An electron in a layer with image forces, an electric field and a Robin wall: local-energy bounds

In effective atomic units, H = −½ d²/dz² + 0.25/z − z acts in the 1D continuum region 0 < z < 2, with ψ = 0 at z = 0 and ∂ψ/∂z = −ψ at z = 2. The 1/z term is the repulsion from an image charge. The electric force is 1, towards the right wall. Bound E, the lowest level, from both sides.

Bounds, including intermediate ones, are rounded outwards (lower ones down, upper ones up). Gaps and shortfalls come from the printed numbers.

Since 0.25/z − z ≥ −1.875, and the lowest level without it is at least 0.6548, E ≥ −1.221.

Put z = 2x and write ψ = f(x). On 0 < x < 1,
  Hf = [−x f″ + (1 − 16x²)f]/(8x).
The boundary conditions are f(0) = 0 and f′(1) = −2f(1). If f > 0 inside, E lies between the extremes of the local energy e = Hf/f (Barta). For e to stay finite, f needs f″(0) = f′(0).

Degree 3 allows:
  f = x(2 + x − 2x²) = 2x + x² − 2x³,
  f′ = 2 + 2x − 6x²,
  f″ = 2 − 12x,
  8x·Hf = 13x² − 34x³ − 16x⁴ + 32x⁵,
  e = (13 − 34x − 16x² + 32x³)/(16 + 8x − 16x²).
Expand both polynomials in x^j(1 − x)^(3 − j):
j | numerator | denominator | ratio
0 | 13 | 16 | 0.81
1 | 5 | 56 | 0.09
2 | −45 | 48 | −0.94
3 | −5 | 8 | −0.63
The denominators are positive, so f has no other zero and e is a weighted mean of the ratios. Rows 2 and 0, rounded outwards, prove −0.94 ≤ E ≤ 0.82.

Degree 7 does better:
  f = x(4 + 2x + 3x² − 5x³ − x⁴ − 2x⁵ + 2x⁶) = 4x + 2x² + 3x³ − 5x⁴ − x⁵ − 2x⁶ + 2x⁷,
  f′ = 4 + 4x + 9x² − 20x³ − 5x⁴ − 12x⁵ + 14x⁶,
  f″ = 4 + 18x − 60x² − 20x³ − 60x⁴ + 84x⁵,
  8x·Hf = −16x² − x³ − 17x⁴ + 11x⁵ − 6x⁶ + 18x⁷ + 32x⁸ − 32x⁹,
  e = (−16 − x − 17x² + 11x³ − 6x⁴ + 18x⁵ + 32x⁶ − 32x⁷)/(32 + 16x + 24x² − 40x³ − 8x⁴ − 16x⁵ + 16x⁶).
Expand both polynomials in x^j(1 − x)^(7 − j):
j | numerator | denominator | ratio
0 | −16 | 32 | −0.5000
1 | −113 | 240 | −0.4708
2 | −359 | 792 | −0.4533
3 | −649 | 1440 | −0.4507
4 | −712 | 1512 | −0.4709
5 | −455 | 872 | −0.5218
6 | −109 | 240 | −0.4542
7 | −11 | 24 | −0.4583
Rows 5 and 3, rounded outwards, prove −0.5218 ≤ E ≤ −0.4506. Subdivision sharpens that to −0.5000 ≤ E ≤ −0.4581, with e least at x = 0.

The next level is Δ ≈ 2.98 higher. Polynomials fitted to flatten e about a numerical solution's energy, checked exactly, give:
degree | lower | upper | gap/Δ | seconds
5 | −0.58 | −0.32 | 0.087 | 0.006
7 | −0.4777 | −0.4683 | 0.0032 | 0.009
9 | −0.47321 | −0.47297 | 8.1e-5 | 0.01
11 | −0.4730958 | −0.4730858 | 3.4e-6 | 0.02
14 | −0.473090834 | −0.473090813 | 7.0e-9 | 0.03

At E ≈ −0.4731 the eigenfunction's series begins x + 0.5x² + 0.714x³ − 1.12x⁴ − 0.321x⁵, and f/4 begins x + 0.5x² + 0.75x³ − 1.25x⁴ − 0.25x⁵. The printed f of degree 7 has ⟨z⟩ ≈ 1.410, against 1.410 for the eigenfunction (both uncertified). Its bounds are 0.014 Δ apart, while its mean energy is only 1.5e-6 Δ above E (from unrounded values). The comparison bound falls short of the best upper bound by 0.25 Δ (potential's minimum).

The lowest level of H + gz is concave in g, with slope ⟨z⟩. Local-energy bounds put it above −0.4589914 at g = 0.01, above −0.4871998 at g = −0.01 and below −0.4730908 at g = 0. The two chords give 1.40994 ≤ ⟨z⟩ ≤ 1.41090.